The transverse-field Ising model on a 9-site fragment of the kagome lattice, at Γ = 1.5

With Pauli matrices on 9 sites, H = C − Γ Σ Xᵢ and C = Σ J ZᵢZⱼ over 11 bonds:
J = 1 on 1–2, 1–3, 2–3, 3–5, 3–6, 4–5, 4–9, 5–6, 5–9, 6–7, 7–8
Bound the lowest energy E₀.

Bounds are rounded outwards (lower ones down, upper ones up), and the values g(b) are rounded down before they are summed. Errors come from the printed bounds.

C is least, −5, in 54 configurations, such as {3,4,7} down, which frustrates 1–2, 5–6, 5–9. So −5 − 9×1.5 = −18.5 ≤ E₀ ≤ −13.5, the energy with every X = 1. Give each site half of its bonds' energy, of size at most ½Σ|J|. Xᵢ anticommutes with that, so E₀ ≥ −√(1.5² + 0.5²) − 5×√(1.5² + 1²) − √(1.5² + 1.5²) − 2×√(1.5² + 2²) ≥ −17.717. That ignores frustration. Sharing out only 0.55C, and bounding the rest by C's minimum, E₀ ≥ −0.45×5 − √(1.5² + 0.275²) − 5×√(1.5² + 0.55²) − √(1.5² + 0.825²) − 2×√(1.5² + 1.1²) ≥ −17.196.

No off-diagonal element is positive, so E₀ ≥ min Hψ/ψ over configurations, for any ψ > 0 (Barta). Take ψ = r^(C/2) with r = 0.77. If flipping site i raises C by 2bᵢ, then Hψ/ψ = Σ g(bᵢ) with g(b) = −b/2 − 1.5×0.77ᵇ, which is at least −2.528 at b = 4, −2.185 at 3, −1.89 at 2, −1.655 at 1, −1.5 at 0, −1.449 at −1, −1.53 at −2, −1.786 at −3, −2.268 at −4. The worst configuration at each value of C:
C | configurations | down spins of the worst | Hψ/ψ
−5 | 54 | {3,4,7} | g(4) + 2g(2) + 2g(1) + 4g(0) ≥ −15.618
−3 | 108 | {1,2,5,6} | g(4) + g(2) + g(1) + 5g(0) + g(−1) ≥ −15.022
−1 | 108 | {3,7} | g(4) + g(2) + 2g(1) + 2g(0) + 3g(−2) ≥ −15.318
1 | 108 | {1,3…7} | 2g(2) + g(1) + 3g(0) + 2g(−2) + g(−3) ≥ −14.781
3 | 72 | {1,7} | 2g(2) + g(1) + g(0) + g(−1) + 3g(−2) + g(−4) ≥ −15.242
5 | 36 | {1…7} | g(2) + g(1) + 2g(0) + 3g(−2) + g(−3) + g(−4) ≥ −15.189
7 | 20 | {7} | g(2) + g(1) + g(−1) + 4g(−2) + 2g(−4) ≥ −15.65
9 | 4 | {8} | g(1) + g(0) + 4g(−2) + g(−3) + 2g(−4) ≥ −15.597
11 | 2 | {} | g(−1) + 5g(−2) + g(−3) + 2g(−4) ≥ −15.421
So Barta's bound is E₀ ≥ −15.65.

The eigenvector certifies −14.93533 ≤ E₀ ≤ −14.93532. It has mean X ≈ 0.92, and weight ≈ 0.35 on the 54 minima of C. Optimized Barta and Rayleigh bounds, with sizes counted after symmetry, and errors from that upper end relative to the 1.43532 that it gains below −13.5:
  log ψ ∝ C (1 parameter): −15.620 (48%) and −14.913 (1.6%)
  a weight per bond (6 parameters): −15.373 (30%) and −14.919 (1.1%)
  + ZᵢZⱼ at distance 2 (10 parameters): −15.044 (7.6%) and −14.9342 (0.078%)
  + all ZᵢZⱼ (14 parameters): −15.015 (5.6%) and −14.93494 (0.026%)
  + any function of each bᵢ (17 parameters): −14.958 (1.6%) and −14.93526 (<0.01%)
Minimizing ⟨H⟩ subject only to ⟨O†O⟩ ≥ 0 needs no enumeration. It gives −15.025 (6.2%; 47 moments) with O spanned by 1 and single Paulis, −15.025 (6.2%; 88 moments) with bond ZZ too and −14.93583 (0.036%; 404 moments, 0.2 s) with all bond strings.

The two simple lower bounds at other fields, each retuned, with wC shared out among the sites and the rest bounded by C's minimum:
Γ | w | anticommutation ≥ | r | Barta ≥ | E₀ ≤
0.25 | 0.1 | −7.04 | 0.5 | −6.40 | −6.06
1 | 0.4 | −13.14 | 0.707 | −11.67 | −10.93
3 | 1 | −29.42 | 0.8623 | −28.30 | −27.80
10 | 1 | −90.77 | 0.9527 | −90.45 | −90.26